Two strictly correlated electrons in a double dot

In the continuous plane, the density ρ is a sum of normalized Gaussians ∝ exp(−a|r − R|²) with centres R on the z axis: weight 1 with a = 1 at z = 0 and weight 1 with a = 4 at z = 1.5. At distance d the two electrons repel with 1/d. V is the least mean repulsion of any plan, a joint distribution of their positions with density ρ.

Bounds on V are rounded outwards (lower ones down, upper ones up). Percentages come from the printed numbers.

Let s be the distance from the z axis. Each electron has ⟨z⟩ = 0.75, a variance of 0.875 in z, and ⟨s²⟩ = 0.313. The mean d² is at most 4(0.875 + 0.313), which would need a fixed centre of mass. As 1/d is falling and convex in d², V ≥ 0.458, which misses by 14% of V (in percentages, the best upper bound below stands for V). Independent electrons would repel by 1.33 (uncertified).

Putting them on opposite sides of the axis keeps ρ and maximizes d² = (z − z′)² + (s + s′)², which leaves a transport problem in the half-plane of (z, s). On a mesh, a plan that pairs cells gives an upper bound. A bilinear Kantorovich potential with u(r) + u(r′) ≤ 1/d everywhere gives V ≥ ∫ρu. Both allow for the curvature of 1/d, at most 2/d³, inside the cells, and for the density beyond the mesh.
cells | V ≥ | V ≤ | gap/V | time
18×6 | 0.460 | 0.547 | 16% | 0.1 s
30×10 | 0.5230 | 0.5387 | 2.9% | 0.3 s
48×16 | 0.5317 | 0.5364 | 0.88% | 2 s
72×24 | 0.53382 | 0.53562 | 0.34% | 13 s
108×36 | 0.53455 | 0.53531 | 0.14% | 120 s

Moving the dots, with their shapes fixed (72×24 cells):
centres | V ≥ | V ≤
0, 0.375 | 0.7471 | 0.7509
0, 0.75 | 0.6890 | 0.6922
0, 2.25 | 0.4043 | 0.4053

The rest is uncertified, from the finest mesh. For an electron at a given z, the table has the density per unit length, the mean number to its left, its partner's mean position and distance, u on and off the axis, and half the Hartree potential on the axis, which an independent partner would give. Only the potentials' slopes are comparable.
z | per length | number to the left | partner's z | distance | u, s = 0 | u, s = 0.4 | ½v_H
−1.25 | 0.12 | 0.04 | 1.1 | 2.5 | −0.091 | −0.098 | 0.65
−1 | 0.21 | 0.08 | 1.2 | 2.4 | −0.047 | −0.055 | 0.77
−0.75 | 0.32 | 0.14 | 1.3 | 2.2 | 0.003 | −0.007 | 0.91
−0.5 | 0.44 | 0.24 | 1.4 | 2.1 | 0.059 | 0.047 | 1.04
−0.25 | 0.53 | 0.36 | 1.5 | 2.0 | 0.123 | 0.106 | 1.15
0 | 0.56 | 0.50 | 1.6 | 1.9 | 0.196 | 0.173 | 1.23
0.25 | 0.53 | 0.64 | 1.7 | 1.8 | 0.278 | 0.247 | 1.28
0.5 | 0.46 | 0.76 | 1.7 | 1.7 | 0.372 | 0.329 | 1.33
0.75 | 0.44 | 0.87 | 1.8 | 1.6 | 0.479 | 0.412 | 1.45
1 | 0.62 | 1.00 | 0.1 | 2.1 | 0.529 | 0.472 | 1.71
1.25 | 1.00 | 1.20 | −0.3 | 2.1 | 0.491 | 0.451 | 2.04
1.5 | 1.19 | 1.48 | −0.1 | 1.9 | 0.440 | 0.404 | 2.16
1.75 | 0.91 | 1.75 | 0.2 | 1.7 | 0.375 | 0.339 | 1.89
2 | 0.43 | 1.92 | 0.5 | 1.6 | 0.291 | 0.255 | 1.42

The plan has a correlation coefficient of −0.58 along the axis and −0.60 across it. Its mean d² is 3.766, against the limit of 4.75, and d has mean 1.915 and spread 0.31. With 0.87 electrons below z = 0.75, both lie on one side of it with probability 0.13; the least possible is 0.13, and independence gives 0.51.